Cutting a C₉H₉ anion with one square into fragments: lower bounds in the Hubbard model

The neutral parent is C₉H₉, with the SMILES [CH2]C=C1C=CC1=CC=C. Its nine carbons, numbered in that order, have one π orbital each, and the nine bonds are 1–2–…–9 and 3–6. The Hamiltonian is H = −t Σ hᵢⱼ + U Σ nᵢ↑nᵢ↓, where hᵢⱼ = Σσ (c†ᵢσ cⱼσ + h.c.) hops along a bond. Here t = 1 and U = 6, so energies are in units of t.

We bound E₀, the lowest energy of this finite lattice model with 10 π electrons, using interacting pieces of at most six atoms.

Bounds are rounded outwards (lower ones down, upper ones up). Gaps and percentages come from the printed numbers.

From above, the best determinant found, which breaks spin symmetry with |n↑ − n↓| up to 0.94, gives 2.203 and a Lanczos vector of spin 0 over 15,876 determinants gives E₀ ≤ 0.999, with a hopping energy of −7.31. For a lower bound, put xᵢ = nᵢ − 1 and qᵢ = xᵢ²/2. Since Σxᵢ = 1, the on-site terms equal 6Σqᵢ + 3, and any multiple μ(Σxᵢ − 1) can be subtracted. If H is cut into pieces, E₀ is at least the sum of their lowest eigenvalues, each taken over all electron numbers N and spins S (Anderson's bound).

Start with the squares with linking pieces. A linking piece is a bond that those rings miss, with its neighbours if that makes at most six. Each term is shared equally among those of the four pieces that contain it. Here μ = 1.8, which leaves a constant of 4.8.

piece | how many | N, S | energy ≥
−(h₁₂ + h₂₃) − 0.5h₃₄ − (1/3)h₃₆ + 6(q₁ + q₂) + 2q₃ + 3q₄ + 1.5q₆ − 1.8(x₁ + x₂) − 0.6x₃ − 0.9x₄ − 0.45x₆ | 1 | 6, 0 | −1.471
−0.5(h₃₄ + h₅₆) − (1/3)h₃₆ − h₄₅ + 2q₃ + 3(q₄ + q₅) + 1.5q₆ − 0.6x₃ − 0.9(x₄ + x₅) − 0.45x₆ | 1 | 4, 0 | −1.365
−(1/3)h₃₆ − 0.5(h₅₆ + h₆₇ + h₇₈) + 2q₃ + 3(q₅ + q₇ + q₈) + 1.5q₆ − 0.6x₃ − 0.9(x₅ + x₇ + x₈) − 0.45x₆ | 1 | 5, 1/2 | −0.914
−0.5(h₆₇ + h₇₈) − h₈₉ + 1.5q₆ + 3(q₇ + q₈) + 6q₉ − 0.45x₆ − 0.9(x₇ + x₈) − 1.8x₉ | 1 | 4, 0 | −1.264

So E₀ ≥ 4.8 − 1.471 − 1.365 − 0.914 − 1.264 = −0.214. The pieces' ground states disagree: ⟨h₆₇⟩ is 0.67 in {3, 5, 6, 7, 8} but 1.34 in {6, 7, 8, 9} (the trial state has 0.94), and ⟨q₃⟩ is 0.026 in {3, 5, 6, 7, 8} but 0.218 in {1, 2, 3, 4, 6} (the trial state has 0.167). Moving a little of a term to the piece where it contributes the higher energy raises the sum.

The next table tunes the shares, then adds a free-electron piece that spans the whole graph (its minimum is −Σ|one-electron levels|), and then lets overlapping pieces trade terms Sᵢ·Sⱼ, xᵢxⱼ and longer hops that cancel in the sum. Each entry has its own tuned μ. A piece that lies inside a larger one is dropped.

pieces | how many | atoms in each | equal | tuned | free piece | trades | gap/hopping energy | seconds
bonds | 9 | 2 | −3.600 | −3.458 | −2.004 | −2.004 | 41% | 1.7
stars (an atom and its neighbours) | 7 | 3–4 | −0.702 | −0.165 | −0.161 | −0.108 | 15% | 3.7
connected triples | 11 | 3 | −1.265 | −0.742 | −0.608 | −0.437 | 20% | 4.0
squares with linking pieces | 4 | 4–5 | −0.187 | 0.475 | 0.475 | 0.549 | 6.2% | 5.2
connected sets of four | 13 | 4 | −1.044 | 0.409 | 0.409 | 0.476 | 7.2% | 7.0
bonds with all their neighbours | 4 | 4–6 | −0.312 | 0.721 | 0.721 | 0.737 | 3.6% | 9.2

For the bonds with all their neighbours, the three steps remove 79%, 0% and 1% of the equal shares' gap.

Here is a whole certificate on the bonds with all their neighbours, with the shares from the column “tuned” rounded. Here μ = 1.9, which leaves a constant of 4.9. One piece is left with no terms. A piece's slack is its mean in the trial state less its bound.

piece | copies | N, S | energy ≥ | slack
−h₁₂ − 0.6h₂₃ − 0.05(h₃₄ + h₃₆) + 6q₁ + 4.95q₂ + 1.6q₃ + 0.1q₄ + 0.15q₆ − 1.9x₁ − 1.6x₂ − 0.5x₃ − 0.05x₆ | 1 | 5, 1/2 | −0.881 | 0.061
−0.4h₂₃ − 0.95(h₃₄ + h₃₆) − (h₄₅ + h₅₆) − 0.6h₆₇ + 1.05q₂ + 4.4q₃ + 5.9q₄ + 6q₅ + 4.75q₆ + 1.8q₇ − 0.3x₂ − 1.4x₃ − 1.9(x₄ + x₅) − 1.45x₆ − 0.6x₇ | 1 | 6, 0 | −2.126 | 0.144
−0.4h₆₇ − (h₇₈ + h₈₉) + 1.1q₆ + 4.2q₇ + 6(q₈ + q₉) − 0.4x₆ − 1.3x₇ − 1.9(x₈ + x₉) | 1 | 4, 0 | −1.187 | 0.088

So E₀ ≥ 4.9 − 0.881 − 2.126 − 1.187 = 0.706. The slacks add up to 0.293, which is this certificate's gap, and 49% of that lies in the piece on {2, 3, 4, 5, 6, 7}. The best entry in the table of all the cuts gives 0.737 ≤ E₀ ≤ 0.999.